Onsager's bound for 7 fermions with six internal states around a charge 7

In atomic units and in the continuum, seven fermions of unit mass, each with six internal states, around a fixed charge 7 have H = Σ (pᵢ²/2 − 7/rᵢ) + Σ 1/rᵢⱼ, with 21 pairs. Bound the lowest energy E.

Final and intermediate bounds are rounded outwards (lower ones down, upper ones up), with their coefficients rounded in the safe direction. Gaps and percentages come from the printed numbers.

1. Bare shells. The repulsion is positive and can be dropped. The levels −49/(2n²), with 6n² places each, fill as 6, 1, so E ≥ −(49/2)·(6 + 1/4) = −1225/8 ≥ −153.2.

2. Screened shells. Let v = δ/(e^(δr) − 1). Lowering the centrifugal 1/r² to v² + δv makes −7v solvable (Eckart), with levels −(7/n − nδ/2)²/2 for all ℓ < n. Once n²δ ≥ 14 a level counts as 0, which is higher. Their filled sum is at least
S = −3(7 − δ/2)² = −147 + 21δ − 3δ²/4, if δ ≥ 7/2, which unbinds n = 2 and leaves 1 of the 7 at zero energy.
A cloud with potential Q(1/r − v) turns p²/2 − 7/r into Q/7 of the screened operator plus 1 − Q/7 of the bare one, and each is filled separately.

3. Onsager's inequality. The kernel (1 − e^(−μr))/r < 1/r is positive definite, and completing its square about a potential u(r)/r with u(0) = 0 gives Σ 1/rᵢⱼ ≥ Σ u(rᵢ)/rᵢ − ½∫(u′² + u″²/μ²)dr − 7μ/2. For u = Q(1 − rv) the integral term is Q²(δ + δ³/(5μ²))(15 − π²)/36, and (15 − π²)/36 < 1/7. The best μ/δ is near (4Q²/245)^(1/3). Here and below, the rows show the best Q from a scan of integers, and a few others.
Q = 3, μ = 0.53δ: E ≥ (3/7)S − (4/7)·153.2 − (9/7 + 9/(35·0.53²) + 7·0.53/2)δ ≥ −150.6 + 4.943δ − 0.3215δ², at least −131.7 for δ = 7.7.
Q = 5, μ = 0.74δ: E ≥ (5/7)S − (2/7)·153.2 − (25/7 + 25/(35·0.74²) + 7·0.74/2)δ ≥ −148.8 + 7.534δ − 0.5358δ², at least −122.4 for δ = 7.
Q = 7, μ = 0.93δ: E ≥ S − (49/7 + 49/(35·0.93²) + 7·0.93/2)δ ≥ −147 + 9.126δ − 0.75δ², at least −119.3 for δ = 6.1.

4. A trial state. For this bound, take the filling 1s⁶ 2s¹, which needn't be the atom's own. Average over determinants and drop exchange. By Newton's theorem each pair repels by at most ⟨1/r⟩ of its later member, so each subshell sees a point charge Z* and can be hydrogenic. Within a nodeless one there is a further factor 1 − C(4n, 2n)/16ⁿ, at most 5/8 for 1s. Some combination of hydrogenic 1s and 2s is orthogonal to the 1s already chosen, and serves as 2s with energy at most −Z*²/8.
1s⁶: Z* = 7 − 2.5·5/8 = 5.4375, energy −6·5.4375²/2 ≤ −88.6
2s¹: Z* = 7 − 6 = 1, energy −1²/8 ≤ −0.12
The sum is −88.72, and rounding up, E ≤ −88.7.

Result: −119.3 ≤ E ≤ −88.7. Relative to the trial state's total binding, 88.7, the gaps are 72.7% (no repulsion) and 34.5% (Onsager). Screening with Q = 7 closes 52.6% of the first gap.

Second case. Seven fermions of unit mass, each with six internal states, around a fixed charge 9 have H = Σ (pᵢ²/2 − 9/rᵢ) + Σ 1/rᵢⱼ, with 21 pairs.

1. Bare shells. The levels −81/(2n²), with 6n² places each, fill as 6, 1, so E ≥ −(81/2)·(6 + 1/4) = −2025/8 ≥ −253.2.

2. Screened shells. Their filled sum is at least
S = −3(9 − δ/2)² = −243 + 27δ − 3δ²/4, if δ ≥ 9/2, which unbinds n = 2 and leaves 1 of the 7 at zero energy.

3. One kernel for everything. The kernel w = 1/r − v has a positive Fourier transform (Mathieu's inequality), and w(0) = δ/2. So the w-energy of 7 unit charges and a central −Q, self-energies included, isn't negative: Σ 1/rᵢⱼ ≥ QΣ w(rᵢ) − (7 + Q²)δ/4.
Q = 3: E ≥ (1/3)S − (2/3)·253.2 − (7/4 + 9/4)δ ≥ −249.8 + 5δ − 0.25δ², at least −224.8 for δ = 10.
Q = 5: E ≥ (5/9)S − (4/9)·253.2 − (7/4 + 25/4)δ ≥ −247.6 + 7δ − 0.4167δ², at least −218.3 for δ = 8.4.
Q = 7: E ≥ (7/9)S − (2/9)·253.2 − (7/4 + 49/4)δ ≥ −245.3 + 7δ − 0.5834δ², at least −224.4 for δ = 6.

4. Onsager's inequality. The kernel (1 − e^(−μr))/r < 1/r is positive definite, and completing its square about a potential u(r)/r with u(0) = 0 gives Σ 1/rᵢⱼ ≥ Σ u(rᵢ)/rᵢ − ½∫(u′² + u″²/μ²)dr − 7μ/2. The best μ/δ is near (4Q²/245)^(1/3).
Q = 3, μ = 0.53δ: E ≥ (1/3)S − (2/3)·253.2 − (9/7 + 9/(35·0.53²) + 7·0.53/2)δ ≥ −249.8 + 4.943δ − 0.25δ², at least −225.4 for δ = 9.9.
Q = 5, μ = 0.74δ: E ≥ (5/9)S − (4/9)·253.2 − (25/7 + 25/(35·0.74²) + 7·0.74/2)δ ≥ −247.6 + 7.534δ − 0.4167δ², at least −213.6 for δ = 9.
Q = 7, μ = 0.93δ: E ≥ (7/9)S − (2/9)·253.2 − (49/7 + 49/(35·0.93²) + 7·0.93/2)δ ≥ −245.3 + 9.126δ − 0.5834δ², at least −209.7 for δ = 7.8.
Q = 8, μ = δ: E ≥ (8/9)S − (1/9)·253.2 − (64/7 + 64/(35·1²) + 7·1/2)δ ≥ −244.2 + 9.528δ − 0.6667δ², at least −210.2 for δ = 7.1.

5. A trial state.
1s⁶: Z* = 9 − 2.5·5/8 = 7.4375, energy −6·7.4375²/2 ≤ −165.9
2s¹: Z* = 9 − 6 = 3, energy −3²/8 ≤ −1.1
The sum gives E ≤ −167.

Result: −209.7 ≤ E ≤ −167. Relative to the trial state's total binding, 167, the gaps are 51.6% (no repulsion), 30.7% (Onsager, one kernel) and 25.6% (Onsager). Screening with Q = 7 closes 50.5% of the first gap.

Uncertified slack: at Q = 7 and δ = 7.8 the true one-particle levels are 1s⁶ −19.03, 2s¹ −1.03. They sum to about −115.2, against (7/9)S − (2/9)·253.2 ≈ −117.0, so step 2 loses 1.8. A numerical mean field with exchange gives −168.7, which is 1.7 below the trial bound. That leaves 39.2 of the gap 42.7 to Onsager's step and that estimate's own error.